The Hartree–Fock weight in triplet HNP⁻, from energy moments

HNP⁻ lies in the yz plane, with z pointing from N to P and H on the +y side. It has N–H = 1.03 Å, N–P = 1.66 Å and ∠HNP = 114°. Ĥ is the Coulomb Hamiltonian of 12 electrons (12 more are frozen) in 9 orbitals: 6a′² 7a′² 8a′² 9a′² 2a″² 10a′¹ 3a″¹ of Hartree–Fock (ROHF) in aug-cc-pVDZ, and the 2 virtual combinations closest to the STO-3G space. Its rounded integrals define a finite-basis problem, not the continuum one. Energies are in mEh, with totals counted from E(ROHF) = −395.726 Eh. The spin-averaged Fock levels are 6a′ −864 (65% on N), 7a′ −483 (52% on P), 8a′ −296 (47% on N), 9a′ −193 (64% on N), 2a″ −180 (69% on N), 10a′ 99 (90% on P), 3a″ 131, 11a′ 715 (56% on P) and 12a′ 865 (48% on H). Percentages are uncertified weights of orbitals on atoms and, below, of vectors in excitations i → a of the ROHF determinant (only the largest are listed).

ψ is the lowest of 1722 ³A″ states (in Cs), with energy E₀. Bound w = |⟨Φ|ψ⟩|², for the ROHF determinant Φ, from its Lanczos coefficients a_k (diagonal) and b_k, which encode its energy moments, and a sharp floor under the second level. Bounds are rounded outwards. Widths are taken from the printed bounds; other table entries, intermediate steps and diagnostics use unrounded values.

As exceptions, (V/D)², the share of the variance and the share of the slack come from the printed numbers.

The second ³A″ level (73% 9a′ → 10a′), rounded down, is β = 91. A verified Cholesky factorization of Ĥ − β plus a rank-one term proves that only ψ lies below it (this step needs the whole matrix, and is not timed below). So w is Φ's whole weight below 91. These are the heaviest excitations in ψ, each with the norm V and mean energy D of its part of ĤΦ, and the first-order weight (V/D)² (all uncertified):
excitation | coupling V | energy D | (V/D)² | weight in ψ
9a′ 2a″ → 3a″ 11a′ | 78 | 820 | 0.0090 | 0.0064
2a″ → 3a″ | 0 | – | 0 | 0.0029
9a′ 2a″ → 10a′ 3a″ | 28 | 475 | 0.0035 | 0.0029
9a′ → 10a′ | 0 | – | 0 | 0.0025
7a′ 8a′ → 12a′² | 86 | 2042 | 0.0018 | 0.0023

Their V² make up 16% of the variance, b₁² = 300.54². With a₁ = 0, Cantelli's inequality gives w ≥ 91²/(91² + 300.54²) ≈ 0.083. Next, a₂ = 1810.87, so the Ritz values are 905.435 ∓ √(905.435² + 300.54²) = −48.58 and 1859.45. As E₀ is below the first, averaging (Ĥ − 1859.45)² in Φ gives w ≤ (300.54² + 1859.45²)/1908.03² ≈ 0.975 (Gauss). For the other side, the pivots of the Lanczos matrix minus β start from d₁ = −91, with d₂ = 1810.87 − 91 + 300.54²/91 = 2712.4. Closing the chain with a* = β + b₂²/d₂ = 91 + 628.37²/2712.4 = 236.6 makes β an eigenvalue, with the levels −113.4, 91 and 2069.9 (Gauss–Radau) and the lowest eigenvector (1, −0.3775, 0.6777). No spectrum with these moments has less weight below β (Chebyshev–Markov–Stieltjes), so w ≥ 1/(1 + 0.3775² + 0.6777²) ≈ 0.624.

Repeating this for 10 steps (13 ms to find a_k and b_k), the lowest levels also enclose E₀ (Lehmann, Ritz). The last column uses the uncertified w = 0.95422:
k | a_k | b_k | d_k | a* | E₀ ≥ | E₀ ≤ | w ≥ | w ≤ | width/(1 − w)
1 | 0 | 301 | −91 | −902 | −992.6 | 0 | 0.083 | 1 | 20
2 | 1811 | 628 | 2712 | 237 | −113.5 | −48.5 | 0.624 | 0.975 | 7.7
3 | 2302 | 1156 | 2065 | 739 | −68.2 | −53.2 | 0.851 | 0.968 | 2.6
4 | 2710 | 1278 | 1972 | 919 | −59.3 | −54.5 | 0.921 | 0.964 | 0.94
5 | 2647 | 1523 | 1728 | 1433 | −57.3 | −55.1 | 0.939 | 0.962 | 0.50
6 | 2965 | 1432 | 1532 | 1429 | −56.6 | −55.4 | 0.947 | 0.961 | 0.31
7 | 2635 | 1326 | 1205 | 1549 | −56.27 | −55.70 | 0.9501 | 0.9581 | 0.17
8 | 2673 | 1171 | 1125 | 1310 | −56.16 | −55.87 | 0.9516 | 0.9563 | 0.10
9 | 2652 | 1186 | 1342 | 1140 | −56.09 | −55.95 | 0.9526 | 0.9553 | 0.059
10 | 2549 | 1155 | 1410 | 1037 | −56.047 | −55.984 | 0.9534 | 0.9548 | 0.031

At k = 3, 88% of the slack is in the lower bound, whose spectrum puts 0.12 at 91. The true second level has 0.00059, and the heaviest excited levels have 0.0059 at 123 (71% 2a″ → 3a″), 0.0034 at 191 (83% 8a′ → 10a′) and 0.00086 at 788 (47% 8a′ 2a″ → 3a″ 11a′), uncertified. Lowering β to 17 or −27 would leave w ≥ 0.631 or 0.195. Knowing E₀ = −56.01 would give Eckart's w ≥ 91/147.01 ≈ 0.619, and Gordon's w ≤ 1/(1 + (56.01/300.54)²) ≈ 0.967, and then [0.918, 0.962] at k = 2, [0.943, 0.959] at k = 3 and [0.9503, 0.9568] at k = 4.

Varying ∠HNP, with new orbitals each time:
∠HNP | b₁ | a₂ | b₂ | β | w ≥ (Cantelli) | w at k = 2 | w later | heaviest excitation
90° | 304 | 1799 | 623 | 95 | 0.088 | [0.635, 0.974] | [0.9549, 0.9582] at k = 8 | 0.88% 9a′ 2a″ → 3a″ 11a′
114° | 301 | 1811 | 628 | 91 | 0.083 | [0.624, 0.975] | [0.9516, 0.9563] at k = 8 | 0.64% 9a′ 2a″ → 3a″ 11a′
120° | 300 | 1813 | 632 | 90 | 0.082 | [0.619, 0.975] | [0.9515, 0.9544] at k = 9 | 0.56% 9a′ 2a″ → 3a″ 11a′
140° | 298 | 1821 | 652 | 90 | 0.083 | [0.608, 0.976] | [0.9482, 0.9516] at k = 9 | 0.65% 9a′ 2a″ → 10a′ 3a″
160° | 295 | 1834 | 673 | 90 | 0.085 | [0.599, 0.976] | [0.9465, 0.9502] at k = 9 | 0.94% 9a′ 2a″ → 10a′ 3a″